A particle in a polyiamond of 20 triangles

·· ▲A ▼B ▲C ▼D ·· ··
·· ▼E ▲F ▼G ▲H ▼I ··
·· ▲J ▼K ▲L ▼M ▲N ▼O
▲P ▼Q ·· ▼R ▲S ▼T ··

These equilateral triangles of side 1 are joined along their common edges. Bound the lowest eigenvalue λ₁ of the continuum −∇² with hard walls. Which corners limit the accuracy?

Bounds are rounded outwards (lower ones down, upper ones up), and the tabulated levels μ are rounded down. Gaps come from the printed bounds.

The area is 5√3, so Faber–Krahn gives λ₁ ≥ 2.097. Along the three lattice directions, chord lengths ℓ are at most (4, 4, 3) in F, G and K; (4, 3, 3) in H, L and M; (4, 4, 2) in C. Each chord costs at least π²/ℓ², |∇ψ|² is 2/3 of the three squared derivatives' sum, and no triangle, listed or not, has a smaller Σ1/ℓ² than the first, so λ₁ ≥ (2π²/3)(1/16 + 1/16 + 1/9) ≥ 1.553.

Crouzeix–Raviart functions are linear on each triangle and match only at edge midpoints. Their lowest level μ obeys μu = 16u − 4s, where s sums u over the other edges of an edge's two triangles. By Collatz–Wielandt, the largest s/u for any positive u on the 22 inner edges bounds μ from below:

edge | u | s | s/u ≤
AB | 15 | 19 + 31 = 50 | 3.334
AE | 19 | 15 + 49 = 64 | 3.369
BC | 31 | 15 + 28 + 62 = 105 | 3.388
CD | 28 | 31 + 62 = 93 | 3.322
CG | 62 | 31 + 28 + 76 + 76 = 211 | 3.404
EF | 49 | 19 + 76 + 72 = 167 | 3.409
FG | 76 | 62 + 49 + 72 + 76 = 259 | 3.408
FK | 72 | 49 + 76 + 47 + 72 = 244 | 3.389
GH | 76 | 62 + 76 + 45 + 76 = 259 | 3.408
HI | 45 | 76 + 76 = 152 | 3.378
HM | 76 | 76 + 45 + 76 + 62 = 259 | 3.408
JK | 47 | 72 + 16 + 72 = 160 | 3.405
JQ | 16 | 47 + 5 = 52 | 3.250
KL | 72 | 72 + 47 + 76 + 49 = 244 | 3.389
LM | 76 | 76 + 72 + 49 + 62 = 259 | 3.408
LR | 49 | 72 + 76 + 19 = 167 | 3.409
MN | 62 | 76 + 76 + 28 + 31 = 211 | 3.404
NO | 28 | 62 + 31 = 93 | 3.322
NT | 31 | 62 + 28 + 15 = 105 | 3.388
PQ | 5 | 16 | 3.200
RS | 19 | 49 + 15 = 64 | 3.369
ST | 15 | 31 + 19 = 50 | 3.334

So μ ≥ 16 − 4×167/49 = 116/49, from EF and LR. Liu's bound 1/λ₁ ≤ 1/μ + (0.1893h)² allows for what such functions miss on triangles of side h. With h = 1 it gives λ₁ ≥ 2.182. From above, take a continuous piecewise linear ψ with these values on the lattice with h = 1/2, where dots lie on the wall:

         ·   ·   ·   ·   ·
       ·   5   7   4   ·
     ·   6  12  11   ·   ·   ·
       ·  10  17  14   6   ·
         ·  14  19  14   ·   ·   ·
       ·   6  14  17  11   4   ·
     ·   1   ·  10  12   7   ·
   ·   0   ·   ·   6   5   ·
 ·   ·   ·       ·   ·   ·

With Σψ² = 2778 and Σψψ′ = 6590 over neighbouring pairs, λ₁ ≤ 32(8334 − 6590)/(8334 + 6590) ≤ 3.740. On finer meshes, the same two methods give:

h | edges | μ | lower | upper | gap/upper | time
1/2 | 104 | 2.882 | 2.809 | 3.734 | 25% | 10 ms
1/4 | 448 | 3.082 | 3.060 | 3.399 | 10% | 20 ms
1/8 | 1856 | 3.164 | 3.158 | 3.289 | 4.0% | 50 ms
1/16 | 7552 | 3.198 | 3.196 | 3.249 | 1.6% | 0.4 s (also bounding λ₂ to λ₅)

The finest mesh also proves λ₂ ≥ ρ = 5.73. For a normalized trial state u of energy Λ < ρ and a field σ with div σ = −Λu, let η² = ∫|σ − ∇u|². Lehmann–Goerisch gives 1/λ₁ ≤ 1/Λ + ρη²/(Λ²(ρ − Λ)).

degree | triangles | η² | lower | upper Λ | gap/upper | time
2 | 80 | 0.098 | 3.07 | 3.291 | 6.7% | 10 ms
4 | 80 | 0.025 | 3.181 | 3.2382 | 1.8% | 20 ms
2 | 176, graded | 0.014 | 3.203 | 3.235 | 0.99% | 20 ms
4 | 272, graded | 0.00012 | 3.22245 | 3.22273 | 0.0087% | 50 ms

At a corner of angle θ, ψ grows as r to the power 180°/θ. With degree 4 and no grading, the small triangles that touch singular corners hold these shares of η²:

corner shared by | angle | exponent | share
HIMNO | 300° | 3/5 | 34.2%
CDGHI | 300° | 3/5 | 33.9%
JKLQR | 300° | 3/5 | 25.6%
EFJK | 240° | 3/4 | 5.8%
the other five together | – | – | 0.1%

The rest of the mesh holds 0.4%.